Density-matrix bounds for vinylallene (C₅H₆) as it twists about C2–C3, (6e, 6o)

The model geometry is Cs, with these bond lengths in Å: C1–C2 1.33; C2–C3 1.45; C3–C4 1.31; C4–C5 1.29; C1–H1 1.08; C1–H2 1.08; C2–H3 1.08; C3–H4 1.08; C5–H5, C5–H6 1.08. Angles: C3–C4–C5 180°, C4–C3–C2 123°, C1–C2–C3 123°, H4–C3–C2 117°, H3–C2–C3 116°, H1–C1–C2 122°, H2–C1–C2 122°, H5–C5–C4 122°. Dihedrals: H5–C5–C3–C2 −90°, C4–C3–C2–C1 180°, H4–C3–C2–C1 0°, H3–C2–C3–C4 0°, H1–C1–C2–C3 0°, H2–C1–C2–C3 180°. From there the two halves turn rigidly about C2–C3, until the dihedral C1–C2–C3–C4 is θ = 0°, 30°, 60°, 90°, 120°, 150° and 180°. At each point H is the Coulomb Hamiltonian of 6 electrons in the 6 natural orbitals of a singlet CASSCF/6-31G solution, with 15 inner orbitals kept full. This finite model is defined by its integrals in double precision, and its lower bounds say nothing about the continuum.

Orbitals at 180° (main atomic weights):
1: π(C–C); C3 2p 38%, C2 2p 28%, C4 2p 21%
2: π(C4–C5); C5 2p 53%, C4 2p 46%
3: π(C1–C2, C3–C4); C1 2p 38%, C4 2p 25%, C2 2p 22%
4: π*(C1–C2, C3–C4); C1 2p 36%, C4 2p 28%, C2 2p 23%
5: π*(C4–C5); C4 2p 50%, C5 2p 47%
6: π*(C–C); C3 2p 36%, C2 2p 28%, C4 2p 22%

E(θ) is H's lowest singlet eigenvalue, in millihartree (mEh) from −192.677 hartree. The correlation energy will mean its depth below the restricted Hartree–Fock solution of H that is reached from Φ, the closed-shell determinant of these orbitals with most weight in that state. How do the lower bounds hold up along this path, and do MP2 or coupled cluster fall below them?

Energy bounds are rounded outwards (lower ones down, upper ones up), and MP2, CCSD and CCSD(T) energies towards E. The bounds' gaps, and the percentages that follow, come from the printed numbers.

⟨H⟩ is linear in the one- and two-electron density matrices (the moments), so its minimum under conditions that every state obeys is a lower bound, here certified in interval arithmetic. The minimizing moments are called the optimum. With annihilators a, occupations n = a†a and their total N, ⟨B†B⟩ ≥ 0 for any linear combination B of monomials aa (D), a†a† (Q) or a†a (G). For aaa (T1) or a†aa (T2), the three-electron terms cancel in ⟨B†B + BB†⟩ ≥ 0. The moments are spin-invariant, and obey the sum rules ⟨X(N − 6)⟩ = ⟨XS_z⟩ = 0 for X = 1 or a†a.

Full CI gives the trial state Ψ, which is numerically exact, so the gaps below are the lower bounds' own slack.
θ | natural occupations | weight of Φ | correlation energy | E ≤
0° | 1.93 1.92 1.88 0.12 0.08 0.06 | 0.87 | 88.8 | −83.124
30° | 1.93 1.92 1.89 0.11 0.08 0.07 | 0.88 | 88.4 | −82.839
60° | 1.92 1.92 1.90 0.10 0.08 0.08 | 0.88 | 88.6 | −80.713
90° | 1.92 1.92 1.91 0.09 0.08 0.08 | 0.88 | 89.5 | −78.458
120° | 1.92 1.92 1.90 0.10 0.08 0.08 | 0.88 | 89.0 | −79.618
150° | 1.93 1.92 1.89 0.11 0.08 0.07 | 0.88 | 88.0 | −84.498
180° | 1.94 1.92 1.89 0.12 0.08 0.06 | 0.88 | 87.8 | −87.520

Lower bounds, with each gap as a share of the correlation energy:
θ | DQ | DQG | DQG+T1 | DQG+T1+T2
0° | −498 (467%) | −86.60 (3.9%) | −83.735 (0.69%) | −83.190 (0.074%)
30° | −513 (487%) | −86.08 (3.7%) | −83.399 (0.63%) | −82.899 (0.068%)
60° | −538 (516%) | −83.08 (2.7%) | −81.090 (0.43%) | −80.755 (0.047%)
90° | −563 (541%) | −80.231 (2.0%) | −78.700 (0.27%) | −78.489 (0.035%)
120° | −577 (559%) | −81.87 (2.5%) | −79.957 (0.38%) | −79.656 (0.043%)
150° | −580 (563%) | −87.57 (3.5%) | −84.969 (0.54%) | −84.551 (0.060%)
180° | −579 (560%) | −90.83 (3.8%) | −88.038 (0.59%) | −87.579 (0.067%)
mean seconds | 0.1 | 0.2 | 0.4 | 2.1

Next is the DQG optimum, uncertified. An eigenvalue is the least value of a condition's mean square over B with coefficients of norm 1 (– if above −10⁻⁵).
θ | DQG gap | largest difference from Ψ's occupations | T1 eigenvalue | T2 eigenvalue | gap closed by T1
0° | 3.476 | 0.0039 | −0.0083 | −0.014 | 82%
30° | 3.241 | 0.0040 | −0.0088 | −0.015 | 83%
60° | 2.367 | 0.0029 | −0.0076 | −0.011 | 84%
90° | 1.773 | 0.0023 | −0.0065 | −0.011 | 86%
120° | 2.252 | 0.0026 | −0.0070 | −0.011 | 85%
150° | 3.072 | 0.0038 | −0.0084 | −0.013 | 85%
180° | 3.31 | 0.0042 | −0.0078 | −0.012 | 84%

At 0°, where the DQG gap is largest in mEh, Ψ has the leading weights |222000⟩ 0.874, |202020⟩ 0.035, |121101⟩ 0.034 (digits are occupations of that point's natural orbitals, in order). The DQG optimum violates T2, for example on orbitals 1 [π(C–C)], 3 [π(C1–C2, C3–C4)] and 6 [π*(C–C)]. Take B₁ = a†₆↓a₆↑a₃↑ and B₂ = a†₁↓a₃↑a₁↑ (braces are anticommutators).
rounded mean of | Ψ | DQG
{B₁†, B₁} = n₃↑n₆↑(1−n₆↓) + (1−n₃↑)(1−n₆↑)n₆↓ = n₆↓ + n₃↑n₆↑ − n₃↑n₆↓ − n₆↑n₆↓ | 0.013 | 0.002
{B₂†, B₂} = n₁↑(1−n₁↓)n₃↑ + (1−n₁↑)n₁↓(1−n₃↑) | 0.002 | 0.000
{B₁†, B₂} = −[n₃↑ + (1−n₃↑)]a†₁↓a†₆↑a₆↓a₁↑ = −a†₁↓a†₆↑a₆↓a₁↑ | −0.004 | −0.007
In the last column B₂ has a mean square of about zero, which by Cauchy–Schwarz leaves no room for such a cross term. For B = B₁ + B₂, ⟨B†B + BB†⟩ = 0.002 + 0.000 − 2×0.007 = −0.012, against 0.007 in Ψ. Alone, this 2×2 block gives E ≥ −86.09, closing 15% of the gap.

That optimum also violates T1, for example on orbitals 1 [π(C–C)], 3 [π(C1–C2, C3–C4)] and 6 [π*(C–C)]. Take B₁ = a₆↑a₃↑a₁↓ and B₂ = a₆↓a₃↑a₁↑.
rounded mean of | Ψ | DQG
{B₁†, B₁} = n₁↓n₃↑n₆↑ + (1−n₁↓)(1−n₃↑)(1−n₆↑) = 1 − n₁↓ − n₃↑ − n₆↑ + n₁↓n₃↑ + n₁↓n₆↑ + n₃↑n₆↑ | 0.013 | 0.002
{B₂†, B₂} = n₁↑n₃↑n₆↓ + (1−n₁↑)(1−n₃↑)(1−n₆↓) | 0.002 | −0.001
{B₁†, B₂} = [n₃↑ + (1−n₃↑)]a†₁↓a†₆↑a₆↓a₁↑ = a†₁↓a†₆↑a₆↓a₁↑ | 0.004 | 0.007
The last column's −0.001 for B₂ is already impossible, and the cross term makes it worse. For B = B₁ − B₂, ⟨B†B + BB†⟩ = 0.002 − 0.001 − 2×0.007 = −0.013, against 0.007 in Ψ. Alone, this 2×2 block gives E ≥ −86.14, closing 13% of the gap.

At 90°, Ψ has the leading weights |222000⟩ 0.878, |220200⟩ 0.039, |202020⟩ 0.036. The DQG optimum violates T1, for example on orbitals 1 [π(C4–C5)], 2 [π(C3–C4)], 5 [π*(C3–C4)] and 6 [π*(C4–C5)]. Take B₁ = a₅↓a₅↑a₁↑ and B₂ = a₆↓a₅↑a₂↑.
rounded mean of | Ψ | DQG
{B₁†, B₁} = n₁↑n₅↑n₅↓ + (1−n₁↑)(1−n₅↑)(1−n₅↓) = 1 − n₁↑ − n₅↑ − n₅↓ + n₁↑n₅↑ + n₁↑n₅↓ + n₅↑n₅↓ | 0.0747 | 0.0721
{B₂†, B₂} = n₂↑n₅↑n₆↓ + (1−n₂↑)(1−n₅↑)(1−n₆↓) | 0.0011 | −0.0007
{B₁†, B₂} = [n₅↑ + (1−n₅↑)]a†₁↑a†₅↓a₆↓a₂↑ = a†₁↑a†₅↓a₆↓a₂↑ | 0.0084 | 0.0124
The last column's −0.0007 for B₂ is already impossible, and the cross term makes it worse. For B = B₁ − 4B₂, ⟨B†B + BB†⟩ = 0.0721 − 16×0.0007 − 8×0.0124 = −0.0383, against 0.0251 in Ψ. Alone, this 2×2 block, the better of two tried, gives E ≥ −79.987, closing 14% of the gap.

At 180°, Ψ has the leading weights |222000⟩ 0.876, |202020⟩ 0.035, |121101⟩ 0.032. The DQG optimum violates T2, for example on orbitals 1 [π(C–C)], 3 [π(C1–C2, C3–C4)] and 6 [π*(C–C)]. Take B₁ = a†₆↓a₆↑a₃↑ and B₂ = a†₁↓a₃↑a₁↑.
rounded mean of | Ψ | DQG
{B₁†, B₁} = n₃↑n₆↑(1−n₆↓) + (1−n₃↑)(1−n₆↑)n₆↓ = n₆↓ + n₃↑n₆↑ − n₃↑n₆↓ − n₆↑n₆↓ | 0.013 | 0.003
{B₂†, B₂} = n₁↑(1−n₁↓)n₃↑ + (1−n₁↑)n₁↓(1−n₃↑) | 0.001 | 0.000
{B₁†, B₂} = −[n₃↑ + (1−n₃↑)]a†₁↓a†₆↑a₆↓a₁↑ = −a†₁↓a†₆↑a₆↓a₁↑ | −0.004 | −0.005
For B = B₁ + B₂, the last column gives ⟨B†B + BB†⟩ = 0.003 + 0.000 − 2×0.005 = −0.007, against 0.006 in Ψ. Alone, this 2×2 block gives E ≥ −90.52, closing 9.4% of the gap.

That optimum also violates T1, for example on orbitals 1 [π(C–C)], 3 [π(C1–C2, C3–C4)] and 6 [π*(C–C)]. Take B₁ = a₆↑a₃↑a₁↓ and B₂ = a₆↓a₃↑a₁↑.
rounded mean of | Ψ | DQG
{B₁†, B₁} = n₁↓n₃↑n₆↑ + (1−n₁↓)(1−n₃↑)(1−n₆↑) = 1 − n₁↓ − n₃↑ − n₆↑ + n₁↓n₃↑ + n₁↓n₆↑ + n₃↑n₆↑ | 0.013 | 0.003
{B₂†, B₂} = n₁↑n₃↑n₆↓ + (1−n₁↑)(1−n₃↑)(1−n₆↓) | 0.001 | −0.001
{B₁†, B₂} = [n₃↑ + (1−n₃↑)]a†₁↓a†₆↑a₆↓a₁↑ = a†₁↓a†₆↑a₆↓a₁↑ | 0.004 | 0.005
The last column's −0.001 for B₂ is already impossible, and the cross term makes it worse. For B = B₁ − B₂, ⟨B†B + BB†⟩ = 0.003 − 0.001 − 2×0.005 = −0.008, against 0.006 in Ψ. Alone, this 2×2 block gives E ≥ −90.55, closing 8.5% of the gap.

MP2, CCSD (iterated from the CISD amplitudes) and CCSD(T) are floating-point values for the same H, on the restricted Hartree–Fock solution that Φ relaxes to.
θ | HOMO–LUMO gap (hartree) | MP2 | CCSD | CCSD(T)
0° | 0.49 | −42.4 | −82.92 | −83.077
30° | 0.51 | −42.4 | −82.63 | −82.772
60° | 0.56 | −40.2 | −80.568 | −80.656
90° | 0.60 | −37.4 | −78.429 | −78.446
120° | 0.55 | −38.6 | −79.500 | −79.576
150° | 0.51 | −44.0 | −84.301 | −84.445
180° | 0.50 | −47.2 | −87.336 | −87.490
All the values shown lie above the upper bounds, and so above E.

One point's lower bound and another's upper bound enclose E(90°) − E(180°), which the trial energies put at 9.062.
conditions | at least | at most | width over that
DQG | −80.231 − (−87.520) = 7.289 | −78.458 − (−90.83) = 12.372 | 56%
DQG+T1 | −78.700 − (−87.520) = 8.82 | −78.458 − (−88.038) = 9.58 | 8.4%
DQG+T1+T2 | −78.489 − (−87.520) = 9.031 | −78.458 − (−87.579) = 9.121 | 0.99%
DQG+T1 proves that 180° is the lowest of these points in this orbital space, whereas DQG cannot rule out 150°.